Beyond T2 with three-electron density matrices: 1,2-difluoroethane (FCH₂CH₂F), (8e, 8o)

The model geometry is C2h, with these bond lengths in Å: C1–F1, C2–F2 1.37; C1–C2 1.53; C1–H1, C1–H2, C2–H3, C2–H4 1.09. Angles: F1–C1–C2 109°, H1–C1–C2 111°. Dihedrals: H1–C1–C2–F2 −62°, F1–C1–C2–F2 180°. H is the Coulomb Hamiltonian of 8 electrons in the 8 natural orbitals of a ¹Ag CASSCF/def2-SVP solution, with 13 inner orbitals (6 ag, 1 bg, 1 au, 5 bu) kept full. This finite model is defined by its integrals in double precision, and its lower bounds say nothing about the continuum.

Orbitals (C2h labels; main atomic weights):
1 (bu): σ(C–H); H 1s 42%, C 2p 28%
2 (ag): σ(C–H); H 1s 48%, C 2p 32%
3 (au): σ(C–H); C 2p 61%, H 1s 38%
4 (bg): σ(C–H); H 1s 50%, C 2p 49%
5 (au): σ*(C–H); H 1s 60%, C 2p 32%
6 (bu): σ*(C–C, C–H); H 1s 55%, C 2s 26%
7 (ag): σ*(C–H); H 1s 47%, C 2s 27%
8 (bg): σ*(C–H); H 1s 49%, C 2p 45%

The determinant Φ with occupations |22220000⟩ lies at −276.7077 hartree. E is H's lowest singlet eigenvalue, in millihartree (mEh) from there, and −E will be called the correlation energy. How much of the gap that the two-electron conditions leave do the four three-electron conditions close, and which of them matter?

Energy bounds are rounded outwards (lower ones down, upper ones up). The gaps and percentages that follow come from the printed numbers.

⟨H⟩ is linear in the one- and two-electron density matrices (the moments), so its minimum under conditions that every state obeys is a lower bound, here certified in interval arithmetic. The minimizing moments are called the optimum. With annihilators a, occupations n = a†a and their total N, ⟨B†B⟩ ≥ 0 for any linear combination B of monomials aa (D), a†a† (Q) or a†a (G). For aaa (T1) or a†aa (T2), the three-electron terms cancel in ⟨B†B + BB†⟩ ≥ 0. The moments are spin-invariant, and obey the sum rules ⟨X(N − 8)⟩ = ⟨XS_z⟩ = 0 for X = 1 or a†a.

Full CI (468 ¹Ag functions) gives a state Ψ with the leading weights |22220000⟩ 0.963, |22111001⟩ 0.0044, |11220110⟩ 0.0037, |21211100⟩ 0.0023, |21210011⟩ 0.0023, |12210101⟩ 0.0023. Ψ proves E ≤ −72.0462 and is numerically exact, so a lower bound's gap to that is its own slack. With two-electron moments alone:
conditions | E ≥ | gap | gap over −E | seconds
DQG | −74.48 | 2.4338 | 3.4% | 0.4
DQG+T1 | −72.468 | 0.4218 | 0.59% | 0.8
DQG+T1+T2 | −72.0840 | 0.0378 | 0.052% | 3.3

T1 and T2 each ask only that a sum of two squares be positive. With three-electron moments as further unknowns, each square can be held positive alone: ⟨B†B⟩ ≥ 0 for B of type aaa (D3) and a†a†a† (Q3), which add up to T1, and a†aa (E3) and a†a†a (F3), which add up to T2. The sum rules, now also with X = a†a†aa, tie the 56 electron triples to the 28 pairs. The unknowns grow from 316 to 4,348, and the new conditions are matrices of these sizes, by spatial symmetry.
operators | ag | bg | au | bu
D3, Q3, spin 1/2 | 42 | 42 | 42 | 42
D3, Q3, spin 3/2 | 14 | 14 | 14 | 14
E3, F3, spin 1/2 | 128 | 128 | 128 | 128
E3, F3, spin 3/2 | 56 | 56 | 56 | 56

Each line below adds some of them to DQG+T1+T2. An eigenvalue is the least value of a condition's mean square over B with coefficients of norm 1, and the last column has those below −10⁻⁵ of the conditions left out, at the optimum found. That optimum is uncertified. Its three-electron moments do not enter ⟨H⟩ and need not be unique, so one violated inequality can sometimes be mended at no cost, even where the whole condition cannot.
added | E ≥ | gap over −E | share of the DQG+T1+T2 gap closed | seconds | eigenvalues
D3 and Q3 | −72.0840 | 0.052% | 0% | 80 | E3 −0.00020, F3 −0.00027
E3 | −72.0512 | 0.0069% | 87% | 83 | Q3 −0.00023, F3 −0.00030
F3 | −72.0514 | 0.0072% | 86% | 80 | D3 −0.00028, E3 −0.00039
E3 and F3 | −72.0472 | 0.0014% | 97% | 93 | –
all four | −72.0472 | 0.0014% | 97% | 87 | –

With E3, the optimum violates F3, for example on orbitals 1, 2, 3, 4 [σ(C–H)], 5 [σ*(C–H)], 6 [σ*(C–C, C–H)] and 7, 8 [σ*(C–H)]. Take B₁ = a†₇↑a†₈↑a₄↓, B₂ = a†₅↑a†₆↑a₄↓, B₃ = a†₁↑a†₃↑a₄↓ and B₄ = a†₂↑a†₄↑a₄↓.
rounded mean of | Ψ | optimum
B₁†B₁ = n₄↓(1−n₇↑)(1−n₈↑) = n₄↓ − n₄↓n₇↑ − n₄↓n₈↑ + n₄↓n₇↑n₈↑ | 0.975752 | 0.975746
B₂†B₂ = n₄↓(1−n₅↑)(1−n₆↑) | 0.975541 | 0.975534
B₃†B₃ = (1−n₁↑)(1−n₃↑)n₄↓ | 0.000152 | 0.000107
B₄†B₄ = (1−n₂↑)(1−n₄↑)n₄↓ | 0.000145 | 0.000094
B₁†B₂ = n₄↓a†₅↑a†₆↑a₈↑a₇↑ | −0.000095 | −0.000095
B₁†B₃ = n₄↓a†₁↑a†₃↑a₈↑a₇↑ | −0.006845 | −0.006909
B₁†B₄ = n₄↓a†₂↑a†₄↑a₈↑a₇↑ | 0.009058 | 0.009070
B₂†B₃ = n₄↓a†₁↑a†₃↑a₆↑a₅↑ | 0.008101 | 0.008107
B₂†B₄ = n₄↓a†₂↑a†₄↑a₆↑a₅↑ | −0.003879 | −0.003857
B₃†B₄ = n₄↓a†₂↑a†₄↑a₃↑a₁↑ | −0.000098 | −0.000058
For B = B₁ − B₂ + 57B₃ − 54B₄, the last column gives ⟨B†B⟩ = 0.975746 + 0.975534 + 3249×0.000107 + 2916×0.000094 + 2×0.000095 − 114×0.006909 − 108×0.009070 − 114×0.008107 − 108×0.003857 + 6156×0.000058 = −0.177675, against 0.370399 in Ψ. T2 lets this pass, because the optimum's ⟨BB†⟩ is about 35, which makes up for it. Imposing this 4×4 block alone gains next to nothing.

With F3, the optimum violates E3, for example on orbitals 1, 2, 3, 4 [σ(C–H)], 5 [σ*(C–H)], 6 [σ*(C–C, C–H)] and 7, 8 [σ*(C–H)]. Take B₁ = a†₇↓a₃↑a₂↑, B₂ = a†₇↓a₄↑a₁↑, B₃ = a†₇↓a₈↑a₆↑ and B₄ = a†₇↓a₇↑a₅↑.
rounded mean of | Ψ | optimum
B₁†B₁ = n₂↑n₃↑(1−n₇↓) = n₂↑n₃↑ − n₂↑n₃↑n₇↓ | 0.97693 | 0.97693
B₂†B₂ = n₁↑n₄↑(1−n₇↓) | 0.97604 | 0.97603
B₃†B₃ = n₆↑(1−n₇↓)n₈↑ | 0.00017 | 0.00012
B₄†B₄ = n₅↑n₇↑(1−n₇↓) | 0.00013 | 0.00008
B₁†B₂ = (1−n₇↓)a†₂↑a†₃↑a₄↑a₁↑ | −0.00010 | −0.00010
B₁†B₃ = (1−n₇↓)a†₂↑a†₃↑a₈↑a₆↑ | −0.00667 | −0.00670
B₁†B₄ = (1−n₇↓)a†₂↑a†₃↑a₇↑a₅↑ | 0.00725 | 0.00723
B₂†B₃ = (1−n₇↓)a†₁↑a†₄↑a₈↑a₆↑ | 0.00855 | 0.00855
B₂†B₄ = (1−n₇↓)a†₁↑a†₄↑a₇↑a₅↑ | −0.00497 | −0.00496
B₃†B₄ = (1−n₇↓)a†₆↑a†₈↑a₇↑a₅↑ | −0.00010 | −0.00001
For B = B₁ − B₂ + 50B₃ − 52B₄, the last column gives ⟨B†B⟩ = 0.97693 + 0.97603 + 2500×0.00012 + 2704×0.00008 + 2×0.00010 − 100×0.00670 − 104×0.00723 − 100×0.00855 − 104×0.00496 + 5200×0.00001 = −0.27128, against 0.45681 in Ψ. T2 lets this pass, because the optimum's ⟨BB†⟩ is about 25, which makes up for it. Imposing this 4×4 block alone gains next to nothing.

The optima can be compared with Ψ. In this selection, n with no arrow counts both spins, and S is an orbital's spin.
rounded mean of | Ψ | all four | DQG+T1+T2 | DQG
n₁ | 1.983 | 1.983 | 1.983 | 1.982
n₂ | 1.982 | 1.982 | 1.982 | 1.981
n₃ | 1.981 | 1.981 | 1.981 | 1.981
n₄ | 1.978 | 1.978 | 1.978 | 1.978
n₅ | 0.019 | 0.019 | 0.020 | 0.021
n₆, n₇ | 0.019 | 0.019 | 0.019 | 0.019
n₈ | 0.018 | 0.018 | 0.018 | 0.020
a†₈↑a†₈↓a₄↓a₄↑ | −0.036 | −0.036 | −0.036 | −0.034
a†₅↑a†₅↓a₄↓a₄↑ | −0.035 | −0.035 | −0.036 | −0.049
a†₅↑a†₅↓a₃↓a₃↑ | −0.035 | −0.035 | −0.035 | −0.037
S₃·S₄ | −0.004 | −0.004 | −0.004 | −0.004

So −72.0472 ≤ E ≤ −72.0462. The three-electron conditions divide the gap by about 0.0378/0.0010 = 38, for 26 times the run time.